Anticommuting sets for a Kitaev–Γ model on a star with five arms

Each site has a spin ½ with Pauli matrices X, Y, Z, and a string is a product of these. Enclose the lowest eigenvalue E₀ of
  (a) H = −3X₁X₂ − 3Y₁Y₃ − 3Z₁Z₄ − 3X₁X₅ − 3Z₁Z₆ + 2Y₁Z₂ + 2Z₁Y₂ + 2X₁Z₃ + 2Z₁X₃ + 2X₁Y₄ + 2Y₁X₄ + 2Y₁Z₅ + 2Z₁Y₅ + 2X₁Y₆ + 2Y₁X₆
  (b) H = −3Y₁Y₂ − 3X₁X₃ − 3Z₁Z₄ − 3X₁X₅ − 3Z₁Z₆ − X₁Z₂ − Z₁X₂ − Y₁Z₃ − Z₁Y₃ − X₁Y₄ − Y₁X₄ − Y₁Z₅ − Z₁Y₅ − X₁Y₆ − Y₁X₆

Bounds are rounded outwards (lower ones down, upper ones up). Percentages come from the rounded numbers as printed.

(a) Giving each term its own lowest eigenvalue, E₀ ≥ −35. These terms anticommute:
  X₁X₂ with Y₁Y₃, Z₁Z₄, Z₁Z₆, Z₁X₃, Y₁X₄, Y₁Z₅, Z₁Y₅, Y₁X₆
  Y₁Y₃ with Z₁Z₄, X₁X₅, Z₁Z₆, Z₁Y₂, X₁Y₄, Z₁Y₅, X₁Y₆
  Z₁Z₄ with X₁X₅, Y₁Z₂, X₁Z₃, Y₁Z₅, X₁Y₆, Y₁X₆
  X₁X₅ with Z₁Z₆, Y₁Z₂, Z₁Y₂, Z₁X₃, Y₁X₄, Y₁X₆
  Z₁Z₆ with Y₁Z₂, X₁Z₃, X₁Y₄, Y₁X₄, Y₁Z₅
  Y₁Z₂ with X₁Z₃, Z₁X₃, X₁Y₄, Z₁Y₅, X₁Y₆
  Z₁Y₂ with X₁Z₃, X₁Y₄, Y₁X₄, Y₁Z₅, X₁Y₆, Y₁X₆
  X₁Z₃ with Y₁X₄, Y₁Z₅, Z₁Y₅, Y₁X₆
  Z₁X₃ with X₁Y₄, Y₁X₄, Y₁Z₅, X₁Y₆, Y₁X₆
  X₁Y₄ with Y₁Z₅, Z₁Y₅, Y₁X₆
  Y₁X₄ with Z₁Y₅, X₁Y₆
  Y₁Z₅ with X₁Y₆
  Z₁Y₅ with X₁Y₆, Y₁X₆
A sum Σ aP of mutually anticommuting strings squares to Σ a², so it is at least −√(Σ a²). Splitting the terms into such groups,
  −3X₁X₂ − 3Y₁Y₃ − 3Z₁Z₄ ≥ −√(9 + 9 + 9) = −3√3
  2Y₁Z₂ + 2X₁Y₄ + 2Z₁Y₅ ≥ −√(4 + 4 + 4) = −2√3
  2Z₁Y₂ + 2X₁Z₃ + 2Y₁X₆ ≥ −√(4 + 4 + 4) = −2√3
  2Z₁X₃ + 2Y₁Z₅ + 2X₁Y₆ ≥ −√(4 + 4 + 4) = −2√3
  2Y₁X₄ − 3X₁X₅ − 3Z₁Z₆ ≥ −√(4 + 9 + 9) = −√22
and E₀ ≥ −9√3 − √22 ≥ −20.2789.

Putting a = ⟨P⟩ gives Σ⟨P⟩² ≤ 1 on any such set. These inequalities can be added with weights, even where the sets overlap. The weighted sets
  1 × {X₁X₂, Z₁X₃, Y₁X₄}
  6 × {Z₁Y₂, X₁Z₃, Y₁X₄}
  1 × {Y₁Z₂, Z₁X₃, X₁Y₄}
  7 × {Y₁Y₃, Z₁Z₄, X₁X₅}
  2 × {X₁X₂, Z₁Z₄, Y₁X₆}
  4 × {Z₁X₃, X₁Y₄, Y₁X₆}
  6 × {X₁X₂, Z₁Z₆, Y₁Z₅}
  2 × {Y₁Y₃, X₁X₅, Z₁Z₆}
  1 × {Y₁Y₃, Z₁Z₆, X₁Y₄}
  6 × {Y₁Z₂, Z₁Y₅, X₁Y₆}
add up to 9⟨X₁X₂⟩² + 10⟨Y₁Y₃⟩² + 9⟨Z₁Z₄⟩² + 9⟨X₁X₅⟩² + 9⟨Z₁Z₆⟩² + 7⟨Y₁Z₂⟩² + 6⟨Z₁Y₂⟩² + 6⟨X₁Z₃⟩² + 6⟨Z₁X₃⟩² + 6⟨X₁Y₄⟩² + 7⟨Y₁X₄⟩² + 6⟨Y₁Z₅⟩² + 6⟨Z₁Y₅⟩² + 6⟨X₁Y₆⟩² + 6⟨Y₁X₆⟩² ≤ 36. By Cauchy–Schwarz, with each squared coupling divided by its coefficient in that sum,
  ⟨H⟩² ≤ 36·(9/9 + 9/10 + 9/9 + 9/9 + 9/9 + 4/7 + 4/6 + 4/6 + 4/6 + 4/6 + 4/7 + 4/6 + 4/6 + 4/6 + 4/6) = 14334/35,
so E₀ ≥ −20.2372.

For an upper bound, start from the uniform mixture with X₁X₂ = X₁X₅ = 1, X₁Z₃ = X₁Y₄ = X₁Y₆ = −1. With c = cos θ and s = sin θ, U = exp(iθG/2) has U†PU = cP + i·sPG if P anticommutes with G. Apply U in turn for
  G = Z₁Y₄X₆, c₁ = 15/17, s₁ = −8/17
  G = Z₁X₄X₅, c₂ = 12/13, s₂ = 5/13
  G = Z₁X₂Y₃, c₃ = 12/13, s₃ = −5/13
  G = Z₁Z₂X₅, c₄ = 12/13, s₄ = 5/13
Only products of the fixed strings have nonzero means in the starting state, so ⟨X₁X₂⟩ = c₁c₂c₃ = 2160/2873, ⟨Y₁Y₃⟩ = −c₁c₂s₃c₄ = 10800/37349, ⟨Z₁Z₄⟩ = s₂ = 5/13, ⟨X₁X₅⟩ = c₁c₂c₃c₄ = 25920/37349, ⟨Z₁Z₆⟩ = −s₁ = 8/17, ⟨Y₁Z₂⟩ = −c₁c₂c₃s₄ = −10800/37349, ⟨Z₁Y₂⟩ = −s₄ = −5/13, ⟨X₁Z₃⟩ = −c₁c₂c₄ = −2160/2873, ⟨Z₁X₃⟩ = s₃ = −5/13, ⟨X₁Y₄⟩ = −c₁c₃c₄ = −2160/2873, ⟨Y₁X₄⟩ = −c₁s₂c₃c₄ = −10800/37349, ⟨Y₁Z₅⟩ = ⟨Z₁Y₅⟩ = 0, ⟨X₁Y₆⟩ = −c₂c₃c₄ = −1728/2197, ⟨Y₁X₆⟩ = s₁c₂c₃c₄ = −13824/37349. This gives ⟨H⟩ = −3·(2160/2873) − 3·(10800/37349) − 3·(5/13) − 3·(25920/37349) − 3·(8/17) + 2·(−10800/37349) + 2·(−5/13) + 2·(−2160/2873) + 2·(−5/13) + 2·(−2160/2873) + 2·(−10800/37349) + 2·(−1728/2197) + 2·(−13824/37349) ≤ −15.7863.

Hence −20.2372 ≤ E₀ ≤ −15.7863, a gap of 28% of the trial energy's depth below the spectrum's mean (at 0). Numerically (uncertified) E₀ ≈ −16.6274, so the lower bound has 81% of the slack. In the numerical ground state the sets have Σ⟨P⟩² ≈ 0.78, 0.76, 0.76, 0.78, 0.76, 0.76, 0.76, 0.78, 0.76, 0.72. Equality in the bound would need, among other things, ⟨Y₁Y₃⟩ ≈ 0.53, ⟨Y₁Z₅⟩ ≈ −0.59 and ⟨Y₁X₆⟩ ≈ −0.59, where that state has 0.24, −0.19 and −0.19.

(b) Term by term, E₀ ≥ −25. These terms anticommute:
  Y₁Y₂ with X₁X₃, Z₁Z₄, X₁X₅, Z₁Z₆, Z₁Y₃, X₁Y₄, Z₁Y₅, X₁Y₆
  X₁X₃ with Z₁Z₄, Z₁Z₆, Z₁X₂, Y₁X₄, Y₁Z₅, Z₁Y₅, Y₁X₆
  Z₁Z₄ with X₁X₅, X₁Z₂, Y₁Z₃, Y₁Z₅, X₁Y₆, Y₁X₆
  X₁X₅ with Z₁Z₆, Z₁X₂, Y₁Z₃, Z₁Y₃, Y₁X₄, Y₁X₆
  Z₁Z₆ with X₁Z₂, Y₁Z₃, X₁Y₄, Y₁X₄, Y₁Z₅
  X₁Z₂ with Y₁Z₃, Z₁Y₃, Y₁X₄, Y₁Z₅, Z₁Y₅, Y₁X₆
  Z₁X₂ with Y₁Z₃, X₁Y₄, Y₁X₄, Y₁Z₅, X₁Y₆, Y₁X₆
  Y₁Z₃ with X₁Y₄, Z₁Y₅, X₁Y₆
  Z₁Y₃ with X₁Y₄, Y₁X₄, Y₁Z₅, X₁Y₆, Y₁X₆
  X₁Y₄ with Y₁Z₅, Z₁Y₅, Y₁X₆
  Y₁X₄ with Z₁Y₅, X₁Y₆
  Y₁Z₅ with X₁Y₆
  Z₁Y₅ with X₁Y₆, Y₁X₆
Grouping the terms,
  −Z₁X₂ − Y₁Z₃ − X₁Y₄ ≥ −√(1 + 1 + 1) = −√3
  −X₁Z₂ − Z₁Y₃ − Y₁X₆ ≥ −√(1 + 1 + 1) = −√3
  −3Y₁Y₂ − 3Z₁Z₄ − 3X₁X₅ ≥ −√(9 + 9 + 9) = −3√3
  −3X₁X₃ − Y₁Z₅ − 3Z₁Z₆ ≥ −√(9 + 1 + 9) = −√19
  −Y₁X₄ − Z₁Y₅ − X₁Y₆ ≥ −√(1 + 1 + 1) = −√3
and E₀ ≥ −6√3 − √19 ≥ −14.7513.

The weighted sets
  3 × {X₁Z₂, Z₁Y₃, Y₁X₄}
  4 × {Y₁Y₂, X₁X₃, Z₁Z₄}
  3 × {Y₁Y₂, Z₁Z₄, X₁X₅}
  1 × {Z₁Z₄, X₁X₅, Y₁Z₃}
  3 × {Z₁X₂, X₁Y₄, Y₁X₆}
  1 × {X₁X₃, Z₁Z₄, Y₁X₆}
  4 × {Y₁Y₂, X₁X₅, Z₁Z₆}
  4 × {X₁X₃, Z₁Z₆, Y₁Z₅}
  1 × {X₁X₅, Z₁Z₆, Y₁X₄}
  3 × {Y₁Z₃, Z₁Y₅, X₁Y₆}
add up to 11⟨Y₁Y₂⟩² + 9⟨X₁X₃⟩² + 9⟨Z₁Z₄⟩² + 9⟨X₁X₅⟩² + 9⟨Z₁Z₆⟩² + 3⟨X₁Z₂⟩² + 3⟨Z₁X₂⟩² + 4⟨Y₁Z₃⟩² + 3⟨Z₁Y₃⟩² + 3⟨X₁Y₄⟩² + 4⟨Y₁X₄⟩² + 4⟨Y₁Z₅⟩² + 3⟨Z₁Y₅⟩² + 3⟨X₁Y₆⟩² + 4⟨Y₁X₆⟩² ≤ 27. By Cauchy–Schwarz,
  ⟨H⟩² ≤ 27·(9/11 + 9/9 + 9/9 + 9/9 + 9/9 + 1/3 + 1/3 + 1/4 + 1/3 + 1/3 + 1/4 + 1/4 + 1/3 + 1/3 + 1/4) = 2322/11,
so E₀ ≥ −14.5290.

For an upper bound, start from the uniform mixture with Z₁X₂ = Z₁Y₃ = Z₁Z₄ = Z₁Y₅ = Z₁Z₆ = 1. Apply U in turn for
  G = Y₁Z₂Z₄, c₁ = 15/17, s₁ = −8/17
  G = Y₁X₂X₃, c₂ = 12/13, s₂ = −5/13
  G = X₁Z₅Z₆, c₃ = 12/13, s₃ = 5/13
  G = X₁X₄Z₆, c₄ = 24/25, s₄ = 7/25
Then ⟨Y₁Y₂⟩ = −s₁c₂c₃c₄ = 27648/71825, ⟨X₁X₃⟩ = −s₂ = 5/13, ⟨Z₁Z₄⟩ = c₁c₂c₃ = 2160/2873, ⟨X₁X₅⟩ = s₃ = 5/13, ⟨Z₁Z₆⟩ = c₁c₂c₃c₄ = 10368/14365, ⟨X₁Z₂⟩ = −s₁ = 8/17, ⟨Z₁X₂⟩ = c₂c₃c₄ = 3456/4225, ⟨Y₁Z₃⟩ = −c₁s₂c₃c₄ = 864/2873, ⟨Z₁Y₃⟩ = c₁c₃c₄ = 864/1105, ⟨X₁Y₄⟩ = s₄ = 7/25, ⟨Y₁X₄⟩ = c₁c₂c₃s₄ = 3024/14365, ⟨Y₁Z₅⟩ = c₁c₂s₃c₄ = 864/2873, ⟨Z₁Y₅⟩ = c₁c₂c₄ = 864/1105, ⟨X₁Y₆⟩ = ⟨Y₁X₆⟩ = 0. This gives ⟨H⟩ = −3·(27648/71825) − 3·(5/13) − 3·(2160/2873) − 3·(5/13) − 3·(10368/14365) − 8/17 − 3456/4225 − 864/2873 − 864/1105 − 7/25 − 3024/14365 − 864/2873 − 864/1105 ≤ −11.8275.

Hence −14.5290 ≤ E₀ ≤ −11.8275, a gap of 23% of the trial energy's depth below the spectrum's mean (at 0). Numerically E₀ ≈ −12.3664, so the lower bound has 80% of the slack. In the ground state the sets have Σ⟨P⟩² ≈ 0.74, 0.84, 0.84, 0.78, 0.74, 0.78, 0.84, 0.78, 0.78, 0.62. Equality in the bound would need, among other things, ⟨Y₁Y₂⟩ ≈ 0.51, ⟨Y₁Z₃⟩ ≈ 0.46 and ⟨Y₁X₄⟩ ≈ 0.46, where that state has 0.29, 0.17 and 0.17.